An infinite trigonal-prismatic (1H) layer of SnI₂, with a cell of 8.4 bohr and model ions

The sheet has two axes of 8.4 bohr at 120°, and each cell holds Sn at (0, 0, 0) and I at (1/3, 2/3, 3.6), (1/3, 2/3, −3.6), given as two fractions of those axes and a height z in bohr. The atoms are clamped model ions, with Z = 4, r_c = 1.1 for Sn, and Z = 7, r_c = 1 for I. They repel as point charges, and attract an electron by −Z[erf(2r/r_c + 2) + erf(2r/r_c − 2)]/2r. Electrons, N = 18 per cell, move in all of three-dimensional space with kinetic energy p²/2 and repulsion 1/r (atomic units). Bound the ground-state energy per cell, e, in the limit of large periodic supercells.

Bounds are rounded outwards (lower ones down, upper ones up). Gaps and percentages come from the printed numbers.

From below. Replace the repulsion by erf(r/s)/r with s = 1.7, which is smaller and has a positive Fourier transform. Its energy then lies above its tangent at any reference charge (Onsager). Neutralize each ion by Gaussian clouds ∝ exp(−r²/w²), with the charges Sn 2.2 (w = 2.4) + 1.8 (w = 2.9); I 7 (w = 1.9). The electrons become independent, and a cloud of charge q adds q erf(r/√(w² + s²))/r to its ion's potential, which makes it short-ranged:

r | 0.5 | 1 | 2 | 3 | 5
Sn | 0.94 | −0.19 | −0.71 | −0.23 | −0.020
I | 2.0 | −0.55 | −0.93 | −0.22 | −0.0078

The constants per cell are −N/(s√π) = −5.974 for the electrons' self-energy, −19.602 for the clouds', and 0.602 from the leftover repulsions Σqq′ erfc(d/√(w² + w′² + s²))/d between sites at distance d. They come from these pairs, at unrounded d:

pair | d | number per cell | energy
Sn–I | 6.040 | 6 | 0.562
I–I | 7.200 | 1 | 0.009
Sn–Sn | 8.400 | 3 | 0.023
I–I | 8.400 | 6 | 0.007
Sn–I | 10.35 | 6 | 0.001
others | – | – | 4×10⁻⁵

Neumann walls can only lower the levels, so cut space at a centred slab of thickness 18. Outside it the potential exceeds −0.0036, so nothing there lies below the Fermi level, −0.171. Each screened ion's potential is negative from the walls on, so adding its mirror images lowers the potential inside and makes it periodic. Those bands are certified with 2116 cosine and plane waves, where a Schur complement for the others costs 0.014, and on 81 k-points, where concavity in k costs 0.028. With both allowances they sum to at least −5.652, and the occupied ones, with all but the farthest waves' part of that complement, are:

band | parity | near k = 0 | sampled range | electrons | energy
1 | even in z | −0.581 | −0.581 to −0.566 | 2 | −1.142
2 | odd in z | −0.564 | −0.564 to −0.554 | 2 | −1.115
3 | even in z | −0.337 | −0.350 to −0.337 | 2 | −0.690
4 | even in z | −0.218 | −0.266 to −0.218 | 2 | −0.517
5 | even in z | −0.218 | −0.261 to −0.218 | 2 | −0.478
6 | odd in z | −0.216 | −0.259 to −0.216 | 2 | −0.491
7 | odd in z | −0.202 | −0.234 to −0.202 | 2 | −0.432
8 | odd in z | −0.202 | −0.207 to −0.201 | 2 | −0.408
9 | even in z | −0.190 | −0.190 to −0.171 | 2 | −0.350
The energies total −5.623. Concavity, the farthest waves and rounding take off another 0.029.

From above. Take Bloch orbitals that vanish on the walls (2007 waves, periodic parts frozen around each of 25 k-points). Confining the electric field to the slab can only raise its energy (Thomson), which bounds the electrostatics by an Ewald sum over mirror images, whose cores only repel. The freezing damps exchange at separation r by no more than a factor 1 − (r/20)², and what lies beyond is negative and dropped.

trial state | kinetic | ions and Hartree ≤ | exchange ≤ | e ≤ | time
unpolarized | 7.422 | −28.522 | −4.866 | −25.96 | 53 s

The lower bound depends on the clouds as follows, each with its own s. The sums list the three constants in the order above, and gaps are relative to the trial state's exchange energy.

clouds | s | constants + bands | e ≥ | gap to −25.96, over 4.866 | time
points (w = 0) | 2.6 | −3.906 − 24.738 + 0.029 − 5.366 | −33.99 | 165% | 15 s
Sn 4 (w = 2.6); I 7 (w = 1.9) | 1.7 | −5.974 − 19.617 + 0.564 − 5.598 | −30.63 | 96% | 11 s
Sn 2.2 (w = 2.4) + 1.8 (w = 2.9); I 7 (w = 1.9) | 1.7 | −5.974 − 19.602 + 0.602 − 5.652 | −30.63 | 96% | 11 s

At fixed clouds, s trades two losses, measured here in the best trial state: the dropped repulsion erfc(r/s)/r, mirror images included, and the energy of the density's fluctuations about its mean.

s | dropped repulsion | fluctuations | constants + bands | e ≥
0.77 | 0.435 | 8.70 | −13.189 − 22.166 + 0.321 − 1.235 | −36.27
1.2 | 1.06 | 4.38 | −8.463 − 21.106 + 0.414 − 2.505 | −31.66
1.7 | 2.10 | 2.38 | −5.974 − 19.602 + 0.602 − 5.652 | −30.63
2.1 | 3.14 | 1.59 | −4.836 − 18.330 + 0.839 − 8.753 | −31.08
2.5 | 4.32 | 1.12 | −4.062 − 17.082 + 1.176 − 12.110 | −32.08

The walls can also be moved in. The spreads are the electrons' uncertified rms z.

slab | potential outside ≥ | e ≥ (Neumann) | spread | e ≤ (Dirichlet) | spread
14 | −0.13 | −30.78 | 3.60 | −25.78 | 3.44
16 | −0.024 | −30.65 | 3.54 | −25.93 | 3.50
18 | −0.0036 | −30.63 | 3.51 | −25.96 | 3.52

So −30.63 ≤ e ≤ −25.96, a gap of 0.259 per electron. Per cell it is 96% of the trial exchange energy and 18% of the upper bound's size. Narrowing the slab to 14 costs 0.15 below and 0.18 above. At s = 1.7 the two losses make up 45.0% and 51.0% of the gap, and the band sum's allowances 0.9%, which leaves 3.1% for the rest.